Charge transfer with three strictly correlated electrons on 8 sites of a square lattice

A finite lattice model has three electrons, at most one per site. The sites are A (0,0), B (0,1), C (5,0), D (6,0), E (3,1), F (4,1), G (5,1), H (3,2):

  A         C D
  B     E F G
        H

The gate-screened pair energy 200(1/r − 1/√(r² + 9)) is rounded to w = 137, 81, 45, 36, 22, 20, 17, 13, 10, 9, 6, 5, 4, 3 at squared distances r² = 1, 2, 4, 5, 8, 9, 10, 13, 16, 17, 25, 26, 36, 37. For 0 ≤ x ≤ 0.8 the mean occupations are ρ = A 0.2, B 0.3, C x, D 0.8 − x, E 0.5, F x, G 0.8 − x, H 0.4. A plan is a mixture of configurations (lists of occupied sites) with these means, and V(x) is the least mean repulsion of any plan.

The pair energies are
    B C   D  E   F   G   H
A 137 6   4 17   9   5  13
B     5   3 20  10   6  17
C       137 36  81 137  22
D           17  36  81  13
E              137  45 137
F                  137  81
G                       36

Lower bounds. For a potential u on the sites, let c be the least of repulsion minus summed u over the 56 configurations. Averaging over a plan gives V(x) ≥ c + Σ u_i ρ_i(x), a line of slope u_C + u_F − u_D − u_G. Each u below is optimal at the stated x, and a configuration that attains c is in brackets.
1. At x = 0, u = (0, 3, 93, 76, 56, 65, 106, 43) has c = 41 − 136 = −95 (ACH) and Σuρ = 191.7 − 24x, so V ≥ 96.7 − 24x.
2. At x = 0.8, u = (0, 2, 91, 27, 160, 195, 99, 90) has c = 59 − 251 = −192 (ACE) and Σuρ = 217.4 + 160x, so V ≥ 25.4 + 160x.
3. Lines 1 and 2 cross at x ≈ 0.39, where u = (0, 3, 130, 76, 108, 143, 139, 91) has c = 41 − 221 = −180 (ACH) and Σuρ = 263.3 + 58x, so V ≥ 83.3 + 58x.
4. Lines 1 and 3 cross at x ≈ 0.16, where u = (0, 3, 93, 76, 97, 106, 106, 84) has c = 41 − 177 = −136 (ACH) and Σuρ = 228.6 + 17x, so V ≥ 92.6 + 17x.
5. Lines 2 and 3 cross at x ≈ 0.57, where u = (0, 2, 130, 76, 150, 185, 138, 90) has c = 59 − 280 = −221 (ACE) and Σuρ = 282.8 + 101x, so V ≥ 61.8 + 101x.
6. Lines 3 and 4 cross at x ≈ 0.23, where u = (0, 3, 123, 76, 97, 136, 136, 84) has c = 41 − 207 = −166 (ACH) and Σuρ = 252.6 + 47x, so V ≥ 86.6 + 47x.
7. Lines 2 and 5 cross at x ≈ 0.62, where u = (0, 2, 81, 27, 150, 185, 89, 90) has c = 59 − 231 = −172 (ACE) and Σuρ = 204.4 + 150x, so V ≥ 32.4 + 150x.

Upper bounds. At both ends, and wherever the highest line changes, a plan attains it:
x = 0: 0.3 DEG + 0.2 AGH + 0.2 BDE + 0.2 DGH + 0.1 BDG costs 0.3·143 + 0.2·54 + 0.2·40 + 0.2·130 + 0.1·90 = 96.7.
Lines 1 and 4, x = 4.1/41 = 0.1: 0.4 DEG + 0.2 AGH + 0.1 BCH + 0.1 BDE + 0.1 BDF + 0.1 DGH costs 0.4·143 + 0.2·54 + 0.1·44 + 0.1·40 + 0.1·49 + 0.1·130 = 94.3.
Lines 4 and 6, x = 6/30 = 0.2: 0.4 DEG + 0.2 BCH + 0.1 AEG + 0.1 AGH + 0.1 BDF + 0.1 DFH costs 0.4·143 + 0.2·44 + 0.1·67 + 0.1·54 + 0.1·49 + 0.1·130 = 96.
Lines 6 and 3, x = 3.3/11 = 0.3: 0.3 DEG + 0.2 AEG + 0.2 BCH + 0.2 DFH + 0.1 BCF costs 0.3·143 + 0.2·67 + 0.2·44 + 0.2·130 + 0.1·96 = 100.7.
Lines 3 and 5, x = 21.5/43 = 0.5: 0.2 AEG + 0.2 BCE + 0.2 CFH + 0.2 DFH + 0.1 BCF + 0.1 DEG costs 0.2·67 + 0.2·61 + 0.2·184 + 0.2·130 + 0.1·96 + 0.1·143 = 112.3.
Lines 5 and 7, x = 29.4/49 = 0.6: 0.3 CFH + 0.2 AEG + 0.2 BCE + 0.1 BCF + 0.1 DEF + 0.1 DFH costs 0.3·184 + 0.2·67 + 0.2·61 + 0.1·96 + 0.1·190 + 0.1·130 = 122.4.
Lines 7 and 2, x = 7/10 = 0.7: 0.4 CFH + 0.2 BCE + 0.1 AEF + 0.1 AEG + 0.1 BCF + 0.1 DEF costs 0.4·184 + 0.2·61 + 0.1·163 + 0.1·67 + 0.1·96 + 0.1·190 = 137.4.
x = 0.8: 0.4 CFH + 0.2 AEF + 0.2 BCE + 0.1 BCF + 0.1 CEF costs 0.4·184 + 0.2·163 + 0.2·61 + 0.1·96 + 0.1·254 = 153.4.
Mixing neighbouring plans attains it in between, so V is exact throughout. Its greatest sag below its end-to-end chord is 19.84, and relative to that the largest gap was 93% with 2 lines, 15% with 3 or 4 and 4.2% with 5 or 6.

At a kink two potentials are optimal, so their difference stops a combination of counts n from fluctuating:
x | slope | in every optimal plan
0.1 | −24 → 17 | n(EFH) = 1
0.2 | 17 → 47 | n(CFG) = 1
0.3 | 47 → 58 | 11n(E) + 7n(CFH) + 3n(G) = 14, and also n(ABD) = 1
0.5 | 58 → 101 | 43n(EF) + n(ACD) = 44
0.6 | 101 → 150 | n(CDG) = 1
0.7 | 150 → 160 | n(CEFG) = 2
For any bias b between 101 and 150, V(x) − bx is least at x = 0.6.